A lower bound worked in full for H₂NS, (3e, 3o)

The model geometry is planar C2v, with these bond lengths in Å: N–S 1.64; each N–H 1.02. Angle: H1–N–H2 116°. H is the Coulomb Hamiltonian of 3 electrons in the 3 natural orbitals of a ²B₁ CASSCF/def2-SVP solution, with 11 inner orbitals (6 a₁, 2 b₁, 3 b₂) kept full.

Orbitals (C2v labels; main atomic weights):
1 (a₁): σ(N–S); N 2p 43%, S 3p 39%
2 (b₁): π*(N–S); S 3p 81%, N 2p 18%
3 (a₁): σ*(N–S); S 3p 49%, N 2p 24%

With E_pq = Σ_σ a†_pσ a_qσ, and leaving out the constant energy of the nuclei and inner orbitals, H = Σ h_pq E_pq + ½ Σ (pq|rs)(E_pq E_rs − δ_qr E_ps). The integrals below, rounded to whole millihartrees (mEh), define this finite model, whose lower bounds say nothing about the continuum. Those not related to them by permutation symmetry are zero.
h₁₁ = −1772, h₂₂ = −1126, h₃₃ = −901, h₁₃ = 102
(11|11) = 647, (22|22) = 429, (33|33) = 658, (11|22) = 392, (11|33) = 632, (22|33) = 415
(12|12) = 11, (13|13) = 170, (23|23) = 19
(11|13) = −122, (12|23) = 4, (13|22) = 22, (13|33) = −120

Enclose its lowest doublet energy E by a trial state and a certificate short enough to check.

Energy bounds are rounded outwards (lower ones down, upper ones up), and floors on eigenvalues and the certificate's constant are rounded down. Gaps come from the printed energies.

The determinant Φ with occupations |210⟩ has E₀ = 2h₁₁ + h₂₂ + (11|11) + 2(11|22) − (12|12) = −3250. These orthogonal functions have its spin:
E₃₁²Φ/2, with coupling to Φ (13|13) = 170, lies −2h₁₁ + 2h₃₃ − (11|11) + (33|33) − 2(11|22) + 2(22|33) + (12|12) − (23|23) = 1791 above it
On Φ and these, H − E₀ has the lower triangle [0; 170, 1791]. The coefficients 1, −0.09 give E ≤ −3250 − 16.0929/1.0081 ≤ −3265.96. Full CI, which is numerically exact, gives E ≤ −3266.031, so the correlation energy E₀ − E is 16.031 mEh.

On 3 electrons, H is a sum over pairs of K = (h + h′)/2 + v, where h and h′ act on the pair's two electrons and v is their repulsion. A doublet has on average 1.5 singlet and 1.5 triplet pairs. Each costs at least K's lowest eigenvalue for its spin (the D condition). The normalized pair 11 has 2×(−1772)/2 + 647 = −1125.0, and 12 has (−1772 − 1126)/2 + 392 ± 11. Here are K's blocks, as rounded lower triangles, each with a floor on its eigenvalues that was proved by exact elimination.
Singlet 11, 13, 22, 33: [−1125.0; −100.4, −534.5; 11.0, 5.7, −697.0; 170.0, −97.6, 19.0, −243.0] ≥ −1167.4
Singlet 12, 23: [−1046.0; 77.0, −579.5] ≥ −1058.4
Triplet 12, 23: [−1068.0; −69.0, −617.5] ≥ −1078.4
Triplet 13: −874.5
So E ≥ −1.5×1167.4 − 1.5×1078.4 = −3368.7, a gap of 640% of the correlation energy.

Holes give the Q condition. The full shell has the Fock elements F₁₁ = −1772 + 647 + 2×392 − 11 + 2×632 − 170 = 742, F₂₂ = −1126 + 429 + 2×392 − 11 + 2×415 − 19 = 887, F₃₃ = −901 + 658 + 2×632 − 170 + 2×415 − 19 = 1662 and F₁₃ = −100, and the energy tr(h + F) = −508. Its 3 holes have −F for h and the same repulsion, and form 1.5 singlet and 1.5 triplet pairs.
Singlet 11, 13, 22, 33: [−95.0; −101.8, −400.0; 11.0, 5.7, −458.0; 170.0, −99.0, 19.0, −1004.0] ≥ −1045.3
Singlet 12, 23: [−411.5; 76.0, −840.5] ≥ −853.6
Triplet 12, 23: [−433.5; −68.0, −878.5] ≥ −888.7
Triplet 13: −740.0
So E ≥ −508 − 1.5×1045.3 − 1.5×888.7 = −3409.0, a gap of 892%.

Subtracting squares first does better. Let γ_pq = ⟨E_pq⟩ and Γ_pq,rs = Σ_στ ⟨a†_pσ a†_qτ a_sτ a_rσ⟩ = Γ_qp,sr = Γ_rs,pq in a real state, so that ⟨H⟩ = Σ h_pq γ_pq + ½ Σ (pr|qs) Γ_pq,rs. ‖B‖² is ⟨B†B⟩ summed over any spin components, P†_pq = a†_p↑a†_q↓ + a†_q↑a†_p↓ (one term if p = q), and σ_pq = a†_p σ a_q with Pauli's matrices.
s₁ = ‖P†₁₃ − 0.44P†₁₁ − 0.04P†₃₃‖² = 2.1952 − 1.1936γ₁₁ − 1.0016γ₃₃ + 0.96γ₁₃ + 0.0968Γ₁₁,₁₁ + Γ₁₃,₁₃ + Γ₁₃,₃₁ + 0.0008Γ₃₃,₃₃ − 0.88Γ₁₁,₁₃ + 0.0176Γ₁₁,₃₃ − 0.08Γ₁₃,₃₃
s₂ = ‖σ₁₃ − 0.09σ₃₁ − 0.01σ₂₂‖² = 0.0243γ₁₁ + 0.0003γ₂₂ + 3γ₃₃ − 2.0162Γ₁₃,₁₃ − 1.0081Γ₁₃,₃₁ − 0.0003Γ₂₂,₂₂ + 0.54Γ₁₁,₃₃ + 0.0364Γ₁₂,₂₃ + 0.0182Γ₁₂,₃₂
s₃ = ‖P†₂₂ + 0.13P†₁₁‖² = 1.0169 − 0.0169γ₁₁ − γ₂₂ + 0.00845Γ₁₁,₁₁ + 0.5Γ₂₂,₂₂ + 0.13Γ₁₁,₂₂
s₄ = ‖P†₁₁ + 0.44P†₁₃ + 0.09P†₃₃‖² = 1.3953 − 1.1936γ₁₁ − 0.2017γ₃₃ − 0.9592γ₁₃ + 0.5Γ₁₁,₁₁ + 0.1936Γ₁₃,₁₃ + 0.1936Γ₁₃,₃₁ + 0.00405Γ₃₃,₃₃ + 0.88Γ₁₁,₁₃ + 0.09Γ₁₁,₃₃ + 0.0792Γ₁₃,₃₃

In ⟨H⟩ − 384.3s₁ − 232.8s₂ − 56.5s₃ − 98.1s₄, these coefficients change:
constant: −2.1952×384.3 − 1.0169×56.5 − 1.3953×98.1 ≥ −1037.95
γ₁₁: −1772 + 1.1936×384.3 − 0.0243×232.8 + 0.0169×56.5 + 1.1936×98.1 ≈ −1200.91
γ₂₂: −1126 − 0.0003×232.8 + 56.5 ≈ −1069.57
γ₃₃: −901 + 1.0016×384.3 − 3×232.8 + 0.2017×98.1 ≈ −1194.7
γ₁₃: 204 − 0.96×384.3 + 0.9592×98.1 ≈ −70.83
Γ₁₁,₁₁: 323.5 − 0.0968×384.3 − 0.00845×56.5 − 0.5×98.1 ≈ 236.77
Γ₁₃,₁₃: 632 − 384.3 + 2.0162×232.8 − 0.1936×98.1 ≈ 698.08
Γ₁₃,₃₁: 170 − 384.3 + 1.0081×232.8 − 0.1936×98.1 ≈ 1.39
Γ₂₂,₂₂: 214.5 + 0.0003×232.8 − 0.5×56.5 ≈ 186.32
Γ₃₃,₃₃: 329 − 0.0008×384.3 − 0.00405×98.1 ≈ 328.3
Γ₁₁,₁₃: −244 + 0.88×384.3 − 0.88×98.1 ≈ 7.86
Γ₁₁,₂₂: 11 − 0.13×56.5 ≈ 3.66
Γ₁₁,₃₃: 170 − 0.0176×384.3 − 0.54×232.8 − 0.09×98.1 ≈ 28.7
Γ₁₂,₂₃: 8 − 0.0364×232.8 ≈ −0.47
Γ₁₂,₃₂: 44 − 0.0182×232.8 ≈ 39.76
Γ₁₃,₃₃: −240 + 0.08×384.3 − 0.0792×98.1 ≈ −217.03
Sharing each, unrounded, among its equal moments gives new integrals, and a new K.
Singlet 11, 13, 22, 33: [−727.36; −19.49, −498.33; 3.66, 5.66, −696.93; 28.70, −178.50, 19.00, −538.11] ≥ −732.36
Singlet 12, 23: [−732.24; 1.94, −698.13] ≥ −732.35
Triplet 12, 23: [−754.24; −2.41, −736.13] ≥ −754.56
Triplet 13: at least −501.12
So E ≥ −1037.95 − 1.5×732.36 − 1.5×754.56 = −3268.33, a gap of 14%, and with the short trial state −3268.33 ≤ E ≤ −3265.96.

What each square buys, with the weights optimized afresh each time:
square | E ≥ with those up to it | E ≥ with all but it
s₁ | −3281.8 | −3364.5
s₂ | −3275.6 | −3281.7
s₃ | −3270.5 | −3275.3
s₄ | −3268.4 | −3270.5

A semidefinite program over all squares of aa, a†a† and a†a (DQG) certifies −3266.077 (a gap of 0.29%, in 0.01 s). Adding T1 and T2′, the sums of two squares of cubic operators whose three-electron terms cancel, gives −3266.032 (exact but for rounding).